Magnetization steps of spins 5/2 on a six-armed star

All 7 sites have spin s = 5/2. H = Σ J Sᵢ·Sⱼ over 6 bonds:
J = 1 on 1–2, 1–3, 1–4, 1–5, 1–6, 1–7
Bound the lowest energy E(S) of each total spin. With M the total Sᶻ, which M are provably the ground state's in H − hM?

Bounds on E(S) are rounded outwards (lower ones down, upper ones up). Gaps, steps and percentages come from the printed numbers.

The polarized state has E(35/2) = 6×6.25 = 37.5. A magnon Σ uᵢS⁻ᵢ lowers this by ε if εuᵢ = Σⱼ J sⱼ(uᵢ − uⱼ). Here Σⱼ J sⱼ is 15 on {1} and 2.5 on {2…7}, which leads to ε(ε − 5/2)⁵(ε − 35/2) = 0. The largest ε is 17.5. With each spin split into 2s spins 1/2, magnons are bosons whose hard cores and SᶻSᶻ repulsion (J > 0) only raise the energy, so E(35/2 − k) ≥ 37.5 − 17.5k, and ε is the saturation field. A mode with this ε has u = 6 on {1} and −1 on {2…7}.

For S = 27/2, split H − 13.5M into solvable pieces, whose minima add up to a lower bound. S(A) sums the spins on the sites A, and a ⊗ b → c gives the sizes of two spins and of their sum. M′ is a piece's own M:
  S₁·S(2…7) − 13.5M′ is least at 5/2 ⊗ 15 → 25/2: −40 − 13.5×(25/2) = −208.75
The pieces' fields total 13.5 on every site. The sum is −208.75, so at M = S, E(S) ≥ −208.75 + 13.5S.

A moment bound minimizes ⟨H⟩ requiring only ⟨O†O⟩ ≥ 0 for spin polynomials O of a given degree (at degree 3, scalars and vectors on connected sites), and that S² acts as S(S+1) in the moments used. From degree 2 it also uses two facts about a sector's lowest state: ⟨[H, Sᵢ·Sⱼ×Sₖ]⟩ = 0, and ⟨[O, [H, O]]⟩ ≥ 0 for O = Σ c Sᵢ·Sⱼ. At S = 27/2 the sizes are 2 (<0.1 s), 9 (<0.1 s) and 17 (<0.1 s) moments. Certified bounds on E(S), with the pieces retuned for each S:
S | multiplets | magnons ≥ | pieces ≥ | degree 1 ≥ | degree 2 ≥ | degree 3 ≥ | trial ≤
33/2 | 6 | 20.000 | 20.000 | −17.501 | 19.999 | 19.999 | 20.000
31/2 | 21 | 2.500 | 3.500 | −34.001 | 3.499 | 3.499 | 3.501
29/2 | 56 | −15.000 | −12.000 | −49.501 | −12.001 | −12.001 | −11.999
27/2 | 126 | −32.500 | −26.500 | −50.137 | −26.501 | −26.501 | −26.499
25/2 | 252 | −50.000 | −40.000 | −47.177 | −40.001 | −40.001 | −39.999
23/2 | 455 | −67.500 | −40.000 | −44.216 | −37.501 | −37.501 | −37.499
21/2 | 750 | −85.000 | −40.000 | −41.255 | −35.001 | −35.001 | −34.999
19/2 | 1140 | −102.500 | −40.000 | −38.294 | −32.501 | −32.501 | −32.499
17/2 | 1610 | −120.000 | −40.000 | −35.332 | −30.001 | −30.001 | −29.999
15/2 | 2121 | −137.500 | −40.000 | −32.369 | −27.501 | −27.501 | −27.499
13/2 | 2604 | −155.000 | −40.000 | −29.404 | −25.001 | −25.001 | −24.999
11/2 | 2975 | −172.500 | −40.000 | −26.437 | −22.501 | −22.501 | −22.499
9/2 | 3150 | −190.000 | −40.000 | −23.467 | −20.001 | −20.001 | −19.999
7/2 | 3060 | −207.500 | −40.000 | −20.490 | −17.501 | −17.501 | −17.499
5/2 | 2666 | −225.000 | −40.000 | −17.501 | −15.001 | −15.001 | −14.999
3/2 | 1974 | −242.500 | −40.000 | −14.479 | −12.501 | −12.501 | −12.499
1/2 | 1050 | −260.000 | −40.000 | −11.312 | −10.001 | −10.001 | −9.999

Relative to the spectrum's width, about 37.5 + 39.999 = 77.499, the worst gaps to the trial energies are 323% for magnons (at S = 1/2), 39% for pieces (at S = 1/2), 48% for degree 1 (at S = 29/2), mere rounding for degree 2 and mere rounding for degree 3.

M = S is lowest wherever its trial energy − hS is below the lower bound − hS′ of every other spin S′. That proves these steps below saturation:
  M = 25/2 between h = 0 and −26.5 + 39.999 = 13.499
  M = 27/2 between h = −26.499 + 40 = 13.501 and −12 + 26.499 = 14.499
  M = 29/2 between h = −11.999 + 26.5 = 14.501 and 3.5 + 11.999 = 15.499
  M = 31/2 between h = 3.501 + 12 = 15.501 and 20 − 3.501 = 16.499
  M = 33/2 between h = 20 − 3.5 = 16.5 and 37.5 − 20 = 17.5
The widest of these, at 5/7 of the full M, spans 77% of the saturation field. With the upper and lower bounds swapped, the same test shows that S = 1/2, 3/2, 5/2, 7/2, 9/2, 11/2, 13/2, 15/2, 17/2, 19/2, 21/2 and 23/2 are never lowest at any h ≥ 0. The graph is bipartite, so Lieb–Mattis gives S = 25/2 at h = 0 without any numerics.